A parabolic quantum dot with Rashba coupling in a magnetic field

An electron in the continuum plane has H = ½π² + ½r² + ½(σ_xπ_y − σ_yπ_x) − 0.25σ_z, with π = p + 0.75(−y, x) for a field B = 1.5, Pauli matrices σ and ħ = m = e = 1. Enclose E, the second level with J = L_z + σ_z/2 = −5/2.

Bounds, including intermediate ones, are rounded outwards (lower ones down, upper ones up). Relative gaps come from the printed numbers.

The Fock–Darwin frequencies are Ω = √(1 + 0.5625) = 1.25 and Ω ± B/2 = 2 and 0.5. With n₊ and n₋ circular quanta, L_z = n₊ − n₋ and the energy is 1.25 + 2n₊ + ½n₋ − 0.25σ_z. The coupling raises n₊ while turning ↑ to ↓, with the squared element (0.5·2)²(n₊ + 1)/1.25 = 0.8(n₊ + 1), and raises n₋ while turning ↓ to ↑, with 0.05(n₋ + 1). The sector is a chain with energies aᵢ and bonds bᵢ from i to i + 1:
i | n₊, n₋, spin | aᵢ | bᵢ²
0 | 0, 2, ↓ | 2.5 | 0.15
1 | 0, 3, ↑ | 2.5 | 0.8
2 | 1, 3, ↓ | 5 | 0.2
3 | 1, 4, ↑ | 5 | 1.6
4 | 2, 4, ↓ | 7.5 | 0.25
5 | 2, 5, ↑ | 7.5 | 2.4
6 | 3, 5, ↓ | 10 | 0.3
7 | 3, 6, ↑ | 10 | 3.2

Cutting the chain gives upper bounds. For lower bounds, Cauchy–Schwarz trades each bond b of the tail for shifts −w and −b²/w of its two sites. If the tail then stays above ε, there are at most as many levels below ε as negative pivots dᵢ = aᵢ − ε − bᵢ²/dᵢ₊₁.

Keep 3 sites, with w alternating between 0.11 and 0.35 from b₂ on. Site 3 becomes 5 − 0.35 − 0.2/0.11 ≥ 2.8318, and site 4 becomes 7.5 − 0.11 − 1.6/0.35 ≥ 2.8185. Every two sites these rise by 2.0 and 0.21. At ε = 2.7434:
  d₂ = 2.2566 − 0.11 ≈ 2.1466
  d₁ = −0.2434 − 0.8/2.1466 ≈ −0.616082
  d₀ = −0.2434 + 0.15/0.616082 ≈ 0.000074
With one negative pivot, E ≥ 2.7434. The plain cut at ε = 2.7485 has
  d₂ = 2.2515
  d₁ = −0.2485 − 0.8/2.2515 ≈ −0.603819
  d₀ = −0.2485 + 0.15/0.603819 ≈ −0.000081
With two negative pivots, E ≤ 2.7485.

Keep 6 sites, with w alternating between 0.34 and 0.044 from b₅ on. Site 6 becomes 10 − 0.044 − 2.4/0.34 ≥ 2.89717647, and site 7 becomes 10 − 0.34 − 0.3/0.044 ≥ 2.84181818. Every two sites these rise by 0.15 and 1.4. At ε = 2.74371287:
  d₅ = 4.75628713 − 0.34 ≈ 4.416287
  d₄ = 4.75628713 − 0.25/4.416287 ≈ 4.69967849
  d₃ = 2.25628713 − 1.6/4.69967849 ≈ 1.915838309
  d₂ = 2.25628713 − 0.2/1.915838309 ≈ 2.1518941867
  d₁ = −0.24371287 − 0.8/2.1518941867 ≈ −0.6154783615
  d₀ = −0.24371287 + 0.15/0.6154783615 ≈ 0.0000000034
With one negative pivot, E ≥ 2.74371287. The plain cut at ε = 2.74371362 has
  d₅ = 4.75628638
  d₄ = 4.75628638 − 0.25/4.75629 ≈ 4.703724
  d₃ = 2.25628638 − 1.6/4.703724 ≈ 1.9161304
  d₂ = 2.25628638 − 0.2/1.9161304 ≈ 2.15190935
  d₁ = −0.24371362 − 0.8/2.15190935 ≈ −0.615476492
  d₀ = −0.24371362 + 0.15/0.615476492 ≈ −0.0000000063
With two negative pivots, E ≤ 2.74371362.

In exact arithmetic, with gaps relative to the oscillator energy 1.25:
sites | first w | lower | upper | relative gap | seconds
2 | 0.38 | 2.74 | 2.89 | 0.12 | 0.04
3 | 0.11 | 2.7434 | 2.7485 | 0.0041 | 0.04
4 | 0.35 | 2.74368 | 2.74445 | 6.2e-4 | 0.1
5 | 0.057 | 2.743712 | 2.743724 | 9.6e-6 | 0.1
6 | 0.34 | 2.74371287 | 2.74371362 | 6.0e-7 | 0.05
8 | 0.33 | 2.74371288941 | 2.74371288963 | 1.8e-10 | 0.06

The eigenstate's weights on sites 0 to 5 are about 0.6810, 0.2697, 0.0466, 0.0025, 1.8e-4 and 2.3e-6 (uncertified). They give ⟨σ_z⟩ ≈ −0.456.

The lowest level at six values of J:
J | without the coupling | lower | upper
3/2 | 3 | 2.46878 | 2.46879
1/2 | 1 | 0.71106 | 0.71107
−1/2 | 1.5 | 1.09675 | 1.09676
−3/2 | 2 | 1.51874 | 1.51875
−5/2 | 2.5 | 1.95539 | 1.95540
−7/2 | 3 | 2.40059 | 2.40060
Of these, J = 1/2 is the lowest. Any other J has n₊ ≥ 2 or n₋ ≥ 4, so its quanta carry at least 2. Completing squares with a share 0.45 of that energy absorbs the coupling, and leaves at least 1.25 + 0.55·2 + min(−0.25 − 0.4/0.45, 0.25 − 0.1/0.45) ≥ 1.211, so J = 1/2 is the ground state.